A Peierls distortion of the extended Hubbard model on the orthogonal-dimer chain at n = 1

Spin-½ electrons move on an infinite one-dimensional lattice with sites A, B, C, D, E, F, G and L in each cell. Each cell's bonds, with the far end's cell offset in brackets, are of three types:
  α (sides): A–B, A–C, B–D, C–D, E–F, E–G, F–L, G–L, with t = 1, V = 1
  β (dimers): B–C, F–G, with t = 0.7, V = 0.7
  γ (dimers): D–E, L–A(1), with t = 0.7, V = 0.7
Each site has three bonds.

  H = Σ_bonds [−t T_ij + V q_i q_j] + Σ_sites (U/2) q_i²,

with T_ij = Σ_σ (c†_iσ c_jσ + h.c.) and q_i = n_i − 1. Here U = 3. There is n = 1 electron per site, and e is the ground-state energy per site. A static distortion multiplies t by 1 + u on A–B, A–C, F–L and G–L, and by 1 − u on B–D, C–D, E–F and E–G, at an elastic cost Ku² per site, with |u| ≤ 1. For which K does the minimum of Φ = e(u) + Ku² provably lie at u ≠ 0, and where?

Bounds on e, Φ and |u| are rounded outwards (lower ones down, upper ones up), and the limits on K down. Gaps come from the printed numbers.

Lower bounds come from Anderson's argument. In a symmetry-averaged state equivalent terms have equal means, so one cell of H − μ Σ q_i has the same mean as any cluster operator h with the same total coefficient for each type of term. That mean is at least the lowest level of h over all particle numbers, or the sum of these if several clusters share h. The equivalent sites are A ~ D ~ E ~ L and B ~ C ~ F ~ G. At u ≠ 0 only the symmetries that keep the distortion count, so some types split. The coefficients are optimized on the sites A0 B0 C0 D0 E0 (I) and E0 F0 G0 L0 A1 (II), and then on D0 E0 F0 G0 L0 A1 B1 C1, there with T_ij and S_i·S_j allowed on further pairs (S_i the spin at i), in 8 s a point. Sites are named by position, so B1 is site B of cell 1. Upper bounds are from matrix-product states of bond dimension up to 56. The gap between the two is given relative to the energy 0.7659 that the undistorted trial state gains over uncorrelated sites, filled at random so as to minimize just the on-site terms. These have energy 0.

At u = 0, with sites numbered from 1 as listed, the coefficients on five sites, at μ = 0.09, round to
  h on I = −1.5(T_12 + T_13)/2 − 2.35(T_24 + T_34)/2 − 0.67 T_23 − 0.67 T_45 + 0.49 q_1² + 2.34 q_4² + 0.06 q_5² + 2.89(q_2² + q_3²)/2 + 0.82(q_1 q_2 + q_1 q_3)/2 + 3.03(q_2 q_4 + q_3 q_4)/2 + 0.67 q_2 q_3 + 0.67 q_4 q_5 − 0.17 q_1 − 0.17(q_2 + q_3)/2.
  h on II = −1.62(T_12 + T_13)/2 − 2.53(T_24 + T_34)/2 − 0.73 T_23 − 0.73 T_45 + 0.52 q_1² + 2.52 q_4² + 0.07 q_5² + 3.11(q_2² + q_3²)/2 + 0.89(q_1 q_2 + q_1 q_3)/2 + 3.26(q_2 q_4 + q_3 q_4)/2 + 0.73 q_2 q_3 + 0.73 q_4 q_5 − 0.18 q_1 − 0.01 q_5 − 0.19(q_2 + q_3)/2.
With 0, 1, 2, … electrons the lowest levels are about 11.31, 4.01, −1.04, −2.55, −3.330, −3.330, −3.09, −2.47, −0.37, 3.71, 10.63 on I; 12.21, 4.33, −1.11, −2.75, −3.604, −3.606, −3.35, −2.68, −0.41, 4.00, 11.45 on II. The proved minima give e ≥ [−3.3296 − 3.6061]/8 ≥ −0.8670.

At u = 0.5, the coefficients on five sites, at μ = 0.12, round to
  h on I = −1.35(T_12 + T_13)/2 − 0.89(T_24 + T_34)/2 − 0.36 T_23 − 0.7 T_45 + 0.12 q_1² + 1.17(q_2² + q_3²)/2 + 2.05 q_4² + 0.45 q_5² − 0.5(q_1 q_2 + q_1 q_3)/2 + 2.35(q_2 q_4 + q_3 q_4)/2 − 0.01 q_2 q_3 + 0.7 q_4 q_5 − 0.29 q_1 − 0.47(q_2 + q_3)/2 − 0.11 q_4 − 0.06 q_5.
  h on II = −4.65(T_24 + T_34)/2 − 1.11(T_12 + T_13)/2 − 1.04 T_23 − 0.7 T_45 + 3.01 q_4² − 0.13 q_5² + 4.83(q_2² + q_3²)/2 + 0.5 q_1² + 4.5(q_2 q_4 + q_3 q_4)/2 + 1.65(q_1 q_2 + q_1 q_3)/2 + 1.41 q_2 q_3 + 0.7 q_4 q_5 − 0.03 q_4 + 0.08 q_5 − 0.01(q_2 + q_3)/2 − 0.07 q_1.
The levels are about 7.26, 1.81, −0.54, −1.53, −2.392, −2.396, −2.13, −1.88, −1.68, 0.20, 5.40 on I; 16.50, 5.06, −3.26, −4.75, −5.342, −5.348, −5.352, −4.76, −1.19, 5.88, 16.44 on II. The proved minima give e ≥ [−2.3965 − 5.3518]/8 ≥ −0.9686. A separate certificate, not shown, has less rounded coefficients, and its own minima over all particle numbers give −0.9680.

The table's other lower bounds, including all those on 8 sites, come from separate certificates that are not shown. Unless stated otherwise, what follows uses the better lower bound in each row.
u | lower bound, 5 sites | lower bound, 8 sites | upper bound | gap
0 | −0.8670 | −0.8028 | −0.7659 | 4.8%
0.1 | −0.8712 | −0.8099 | – | –
0.2 | −0.8834 | −0.8265 | −0.7986 | 3.6%
0.3 | −0.9038 | −0.8537 | −0.8332 | 2.7%
0.4 | −0.9321 | −0.8901 | −0.8761 | 1.8%
0.5 | −0.9680 | −0.9340 | −0.9250 | 1.2%
0.6 | −1.0105 | −0.9842 | −0.9787 | 0.72%
0.8 | −1.1120 | −1.0993 | −1.0976 | 0.22%
1 | −1.2328 | −1.2295 | – | –

The lattice distorts if some trial state has Φ below the lower bound at u = 0:
  u = 0.2: −0.7986 is too high
  u = 0.3: (−0.8028 + 0.8332)/0.3² proves it for K < 0.337
  u = 0.4: (−0.8028 + 0.8761)/0.4² proves it for K < 0.458
  u = 0.5: (−0.8028 + 0.9250)/0.5² proves it for K < 0.488
  u = 0.6: (−0.8028 + 0.9787)/0.6² proves it for K < 0.488
  u = 0.8: (−0.8028 + 1.0976)/0.8² proves it for K < 0.460
So u ≠ 0 for every K < 0.488. The bound from five sites would reach K < 0.360. If the trial energy at u = 0 were exact, the limit would be 0.817.

A symmetry reverses u, and e is concave in u since H is linear in it. So between grid points e lies above the chords of the lower bounds. At K = 0.39 the best trial state has Φ ≤ −1.0976 + 0.39 × 0.8² ≤ −0.8480.
range of u | slope of the chord | Φ is at least | verdict
0 to 0.1 | −0.071 | −0.8061 | excluded
0.1 to 0.2 | −0.166 | −0.8109 | excluded
0.2 to 0.3 | −0.272 | −0.8186 | excluded
0.3 to 0.4 | −0.364 | −0.8277 | excluded
0.4 to 0.5 | −0.439 | −0.8365 | excluded
0.5 to 0.6 | −0.502 | −0.8438 | excluded
0.6 to 0.8 | −0.5755 | −0.8513 | possible
0.8 to 1 | −0.651 | −0.8502 | possible
Solving for the crossings, and rounding outwards, leaves 0.64 ≤ |u| ≤ 0.91.

At K = 0.27, u = 0.8 gives Φ ≤ −0.9248, which leaves 0.78 ≤ |u| ≤ 1. At K = 0.8, u = 0.2 gives Φ ≤ −0.7666, which leaves |u| ≤ 0.39. At K = 2, u = 0 gives Φ ≤ −0.7659, which leaves |u| ≤ 0.17.